Frustrating spins 1 on a 3×3 grid

All 9 sites have spin s = 1. H = Σ J Sᵢ·Sⱼ over 12 bonds:
J = 2 on 1–2, 1–4, 2–3, 3–6, 4–7, 6–9, 7–8, 8–9
J = −1 on 5–6, 5–8
J = x on 2–5, 4–5
As x rises from 0, bound the first point x* at which the ground state's total spin changes.

Bounds are rounded outwards (lower ones down, upper ones up), and the intercepts and slopes of the states' lines are rounded up.

Write H = A + xB. For x ≤ 0, Lieb–Mattis applies to the sublattices {1,3,7,9} and {2,4,5,6,8}, of spins 4×1 = 4 and 5×1 = 5, so S = 1. Let E be the lowest energy with S = 1, and F that of the other 9 sectors. Certified diagonalization (0.5 s) gives, at x = 0:
S | multiplets | energy ≥ | slope ⟨B⟩ ≤
0 | 232 | −21.712 | −1.117
1 | 603 | −23.929 | 1.465
2 | 750 | −22.567 | 1.186
3 | 672 | −20.282 | 1.066
4 | 468 | −16.932 | 1.143
The 5 sectors left out have energy ≥ −12.591.

Split B into solvable pieces, with S(…) summing spins:
  S₅·S(2,4) ≥ −1×(2 + 1) = −3
So B ≥ −3. By Weyl, F ≥ −22.567 − 3x while E's state at x = 0 gives E ≤ −23.928 + 1.465x, so x* ≥ 1.361/4.465 ≥ 0.304.

E and F are concave, so they lie above their chords and below their states' lines ⟨A⟩ + x⟨B⟩. The spin holds while one of E's lines is under F's chords, and has changed once one of F's lines is under E's chords.
x = 2: E ≥ −25.834 with line −20.653 − 2.589x, and F ≥ −24.475 (S = 0) with line −20.761 − 1.856x.
  −23.928 + 1.465x minus F's chord is −1.361 at 0 and 3.477 at 2, so x* ≥ 2×1.361/4.838 ≥ 0.56.
x = 1: E ≥ −23.611 with line −22.113 − 1.497x, and F ≥ −22.92 (S = 0) with line −21.593 − 1.326x.
  [0, 1] is safe: at worst, where two of E's lines meet at 1.815/2.962, −23.030 < −22.784.
  [1, 2] is safe: at worst, where two of E's lines meet at 1.46/1.092, −24.114 < −23.445.

So S = 1 for every x up to 2, and x* is larger, if it exists. Classical spins start to cant near 0.500. Further diagonalization finds a ground state with S = 1 at x = 3, 5 and 10.